The mixture A₃B in a three-dimensional trap, with Gaussian forces

Three bosons A of mass 3 and one particle B of mass 2 move in ℝ³, each with p²/2m + ½mx² (ħ = ω = 1). A pair at distance r has V = −2 exp(−r²/4) for AA and V = 2 exp(−r²/4) for AB. E is the ground-state energy.

Bounds, including those on the pairs' levels, are rounded outwards (lower ones down, upper ones up). The gap and percentages come from the printed numbers.

The total mass is 9 + 2 = 11. Post's identity makes H − 3/2 a sum of pair terms ½wp² + ½kr² + V, with k = mm′/11 and w = (m + m′)²/(11mm′). Bazley's projection certifies their levels.
pair | number | k | w | √(wk) | first order | level ≥
AA | 3 | 9/11 | 4/11 | 0.54545 | 0.8182 − 1.5871 | −0.8249
AB | 3 | 6/11 | 25/66 | 0.4545 | 0.6818 + 1.5057 | 2.0200
So E ≥ 1.5 − 3 × 0.8249 + 3 × 2.0200 = 5.0853.

The internal kinetic energy of A₃ can be reshared, since any normalized mix of pᵢ − P/N, pⱼ − P′/N′ and two species' relative momentum is conjugate to r, with P and P′ their total momenta. A share s from N bosons of total mass M gives like pairs w = 4s/M, and n unlike pairs √w = Σ√(s(N − 1)²/Mn) + √((M + M′)²/11MM′n). A gives 0.976 (was 9/11) to AA and 0.024 (was 2/11) to AB (0.29 s to optimize).
pair | w, rounded down | √(wk) | first order | level ≥
AA | 0.976 × 4/9 ≥ 0.43377 | 0.5957 | 0.8936 − 1.5563 | −0.7208
AB | [√(0.024 × 4/27) + √(11/54)]² ≥ 0.26108 | 0.3774 | 0.5661 + 1.5744 | 1.9644
Now E ≥ 1.5 − 3 × 0.7208 + 3 × 1.9644 = 5.2308.

From above take exp(−½Σar²), with a = 1.2 for AA and 0.24 for AB. A pair has ⟨r²⟩ = (3/2)R and ⟨exp(−r²/4)⟩ = (1 + R/4)^(−3/2), where R is its resistance in a network of conductances a. Modes within A have stiffness 3 × 1.2 + 1 × 0.24 = 3.84. Energies are rounded up.
pair | R | (3/4)a(1/m + 1/m′) | (3/4)kR | ⟨V⟩ | all such pairs
AA | 2/3.84 ≈ 0.52083 | 0.60000 | 0.31961 | −1.66453 | −2.23476
AB | (2/3)/3.84 + 1/0.7200 ≈ 1.5625 | 0.15000 | 0.63921 | 1.21960 | 6.02643
With the centre of mass, E ≤ 5.2917.

So 5.2308 ≤ E ≤ 5.2917. The gap 0.0609 is 0.70% of the trial state's Σ|⟨V⟩| = 8.65, and resharing closed 70% of Post's. Gaussians of the unrounded widths overshoot the reshared levels by totals of 0.0015 for AA and 0.0592 for AB, leaving 0.0002 for the trial state's extra kinetic energy and rounding. Attraction wins, as E is below the free 6.

Changing only AB gives:
V for AB | A's share to AB | Post | reshared | upper
−2 exp(−r²/4) | 0.21 | −3.698 | −3.695 | −3.691
exp(−r²/4) | 0.054 | 3.226 | 3.306 | 3.312
4 exp(−r²/4) | 0.029 | 7.606 | 7.745 | 8.410